Hydrogen in a spherical cavity with a harmonic potential and a Robin wall: local-energy bounds

In atomic units, H = −½∇² − 1/r + 0.03125r² acts in the 3D continuum region r < 2, with ∂ψ/∂r = 0.25ψ at r = 2. Bound E, the lowest level with ℓ = 3, from both sides. Levels are counted within that sector.

Bounds are rounded outwards (lower ones down, upper ones up). Gaps come from the printed numbers.

Put r = 2x and write the radial function as r³ f(x). On 0 < x < 1,
  Hf = [−x f″ − 8f′ − (4 − x³)f]/(8x).
The boundary condition is f′(1) = −(5/2)f(1). If f > 0 inside, E lies between the extremes of the local energy e = Hf/f (Barta). For e to stay finite, f needs f′(0) = −½f(0) (the cusp).

For f = a₀ + a₁x + a₂x² that means a₀ + 2a₁ = 0 and 5a₀ + 7a₁ + 9a₂ = 0, so f = 6 − 3x − x². Then e = (30 + 4x + 6x² − 3x³ − x⁴)/(48 − 24x − 8x²), which is least at x = 0 and greatest at x = 1, so 0.625 ≤ E ≤ 2.25.

Degree 3 allows:
  f = 8 − 4x − 5x² + 3x³,
  f′ = −4 − 10x + 9x²,
  f″ = −10 + 18x,
  8x·Hf = 106x − 70x² − 4x³ − 4x⁴ − 5x⁵ + 3x⁶,
  e = (106 − 70x − 4x² − 4x³ − 5x⁴ + 3x⁵)/(64 − 32x − 40x² + 24x³).
Expand both polynomials in x^j(1 − x)^(5 − j):
j | numerator | denominator | ratio
0 | 106 | 64 | 1.656
1 | 460 | 288 | 1.597
2 | 776 | 472 | 1.644
3 | 624 | 352 | 1.773
4 | 225 | 120 | 1.875
5 | 26 | 16 | 1.625
The denominators are positive, so f has no other zero and e is a weighted mean of the ratios. Rows 1 and 4 prove 1.597 ≤ E ≤ 1.875. Subdivision sharpens that to 1.625 ≤ E ≤ 1.767, with e least at x = 1.

Degree 5 does better:
  f = 24 − 12x − 16x² + 9x³ + 3x⁴ − 2x⁵,
  f′ = −12 − 32x + 27x² + 12x³ − 10x⁴,
  f″ = −32 + 54x + 36x² − 40x³,
  8x·Hf = 336x − 206x² − 144x³ + 96x⁴ − 8x⁵ + 9x⁶ + 3x⁷ − 2x⁸,
  e = (336 − 206x − 144x² + 96x³ − 8x⁴ + 9x⁵ + 3x⁶ − 2x⁷)/(192 − 96x − 128x² + 72x³ + 24x⁴ − 16x⁵).
Expand both polynomials in x^j(1 − x)^(7 − j):
j | numerator | denominator | ratio
0 | 336 | 192 | 1.7500
1 | 2146 | 1248 | 1.7196
2 | 5676 | 3328 | 1.7055
3 | 8046 | 4712 | 1.7076
4 | 6576 | 3832 | 1.7161
5 | 3087 | 1800 | 1.7150
6 | 777 | 456 | 1.7039
7 | 84 | 48 | 1.7500
Rows 6 and 0 prove 1.7039 ≤ E ≤ 1.7500.

The next level in the sector is Δ ≈ 6.54 higher. Polynomials fitted to flatten e about a numerical solution's energy, checked exactly, give:
degree | lower | upper | gap/Δ | seconds
4 | 1.676 | 1.770 | 0.014 | 0.005
6 | 1.7243 | 1.7257 | 2.1e-4 | 0.01
8 | 1.724997 | 1.725011 | 2.1e-6 | 0.02
10 | 1.725003919 | 1.725004002 | 1.3e-8 | 0.02

At E ≈ 1.725 the eigenfunction's series begins 1 − 0.5x − 0.656x² + 0.317x³ + 0.199x⁴ − 0.0946x⁵, and f/24 begins 1 − 0.5x − 0.667x² + 0.375x³ + 0.125x⁴ − 0.0833x⁵. The printed f of degree 5 has ⟨r⟩ ≈ 1.716, against 1.715 for the eigenfunction (both uncertified). Its bounds are 0.0070 Δ apart, while its mean energy is only 1.5e-6 Δ above E (from unrounded values).

Local-energy bounds on the same level as the outer wall moves:
outer wall's r | lower | upper
1.4 | 3.9410 | 3.9411
1.8 | 2.2042 | 2.2043
2 | 1.7250 | 1.7251
2.6 | 0.9584 | 0.9585